An exciton in one subband of a thick well in a magnetic field

The attraction v is the mean of 1/√(r² + z²) over a Gaussian separation z with standard deviation w = 1. In excitonic units the relative motion in the continuum plane has H = −½∇² + V, with V = −v + 0.125r² for equal masses and zero pseudomomentum in a field B = 1. Enclose E, the lowest level with angular momentum m = 0.

Bounds are rounded outwards (lower ones down, upper ones up), and coefficients so as to lower each tangent and raise the parabola. Gaps and percentages come from the printed numbers.

Near 0, v ≈ 0.7979 ln(2.119/r), and far out v ≈ 1/r − 0.5/r³. Since V ≥ −1/r, the Coulomb level with no nodes, n = 1/2, gives E ≥ −1²/(2·0.5²) = −2. V is convex in 1/r, so it lies above its tangent at r = 0.58, −0.333 − 0.4367/r. Hence E ≥ −0.333 − 0.4367²/(2·0.5²) ≥ −0.715. V is concave in r², so it lies below the parabola −1.008 + 0.3494r² that touches at r = 1.1. Its frequency is ω = √0.6988, so E ≤ −1.008 + ω ≤ −0.172.

The positive function ψ = (r + 1.6)^(3.04) exp(−2.13r) has
  Hψ/ψ = V − 2.26845 + 0.115/r + 7.4252/(r + 1.6) − 3.1008/(r + 1.6)².
Interval arithmetic shows that this exceeds −0.44 everywhere, so by Barta's theorem E does too.
Some values, each from the unrounded v:
r | r·v | V | tangent | parabola | Hψ/ψ
0.03 | 0.102 | −3.40 | −14.9 | −1.01 | 1.56
0.09 | 0.227 | −2.52 | −5.19 | −1.01 | −0.207
0.2 | 0.380 | −1.90 | −2.52 | −0.994 | −0.423
0.5 | 0.614 | −1.20 | −1.21 | −0.921 | −0.403
0.7 | 0.703 | −0.943 | −0.957 | −0.837 | −0.405
0.9 | 0.765 | −0.749 | −0.818 | −0.725 | −0.416
1 | 0.790 | −0.665 | −0.770 | −0.659 | −0.421
2 | 0.913 | 0.0434 | −0.551 | 0.390 | −0.344
5 | 0.982 | 2.93 | −0.420 | 7.73 | 1.74

Temple's E ≥ ⟨H⟩ − variance/(ρ − ⟨H⟩) needs a floor ρ under all but one level of m = 0. The tangent at r = 1.5, with n = 3/2, gives 0.73 − 1.544²/(2·1.5²) ≥ 0.2. Counting nodes in a staircase below V gives ρ = 0.88. The trial φ = (1 + 1.6r)exp(−1.6r) has Hφ = (2.56 − 2.048r)exp(−1.6r) + Vφ, so ⟨H⟩ ≈ 0.426667 − 0.974343 + 0.162760 = −0.384916, the first term being kinetic, with variance 0.0155. Subtracting 0.0155/1.26 gives E ≥ −0.398.

Lehmann's and Ritz's bounds from (1 + αr)exp(−αr), with a geometric sequence of α chosen afresh in each row. The moments (uncertified) are Ritz's, and the variance is that of the mixture with the highest Temple bound. Gaps are relative to the last ⟨v⟩.
functions | first α | ratio | ⟨r⟩ | ⟨v⟩ | variance | lower | upper | gap/⟨v⟩ | seconds, given the α
1 | 1.6 | – | 0.972 | 0.974 | 0.016 | −0.398 | −0.384 | 0.014 | 0.05
2 | 1.2 | 1.2 | 0.937 | 0.989 | 0.0092 | −0.3951 | −0.3894 | 0.0058 | 0.03
3 | 2 | 1.3 | 0.945 | 0.981 | 0.0020 | −0.3918 | −0.3903 | 0.0015 | 0.2
5 | 2 | 1.3 | 0.941 | 0.982 | 0.0057 | −0.39133 | −0.39053 | 8.1e-4 | 0.05
8 | 2 | 1.2 | 0.941 | 0.982 | 1.2e-4 | −0.390966 | −0.390883 | 8.5e-5 | 0.09
12 | 2 | 1.2 | 0.941 | 0.982 | 3.3e-5 | −0.390904 | −0.390884 | 2.0e-5 | 0.1
17 | 0.9 | 1.3 | 0.941 | 0.982 | 4.9e-6 | −0.3908871 | −0.3908842 | 3.0e-6 | 0.1

So −0.3908871 ≤ E ≤ −0.3908842. Half of the variance comes from r < 2.6 with one function, and from r < 1.8 with 17. Relative to ⟨v⟩, the earlier lower bounds fall short of the best upper one by 164% (Coulomb), 33% (tangent) and 5.0% (Barta).

Varying w:
w | tangent | parabola | lower | upper
0.35 | −1.247 | −0.328 | −0.82687 | −0.82680
0.7 | −0.887 | −0.234 | −0.53385 | −0.53376
1 | −0.715 | −0.172 | −0.39089 | −0.39088
1.4 | −0.567 | −0.101 | −0.26416 | −0.26414
2.8 | −0.3084 | 0.0489 | −0.03457 | −0.03456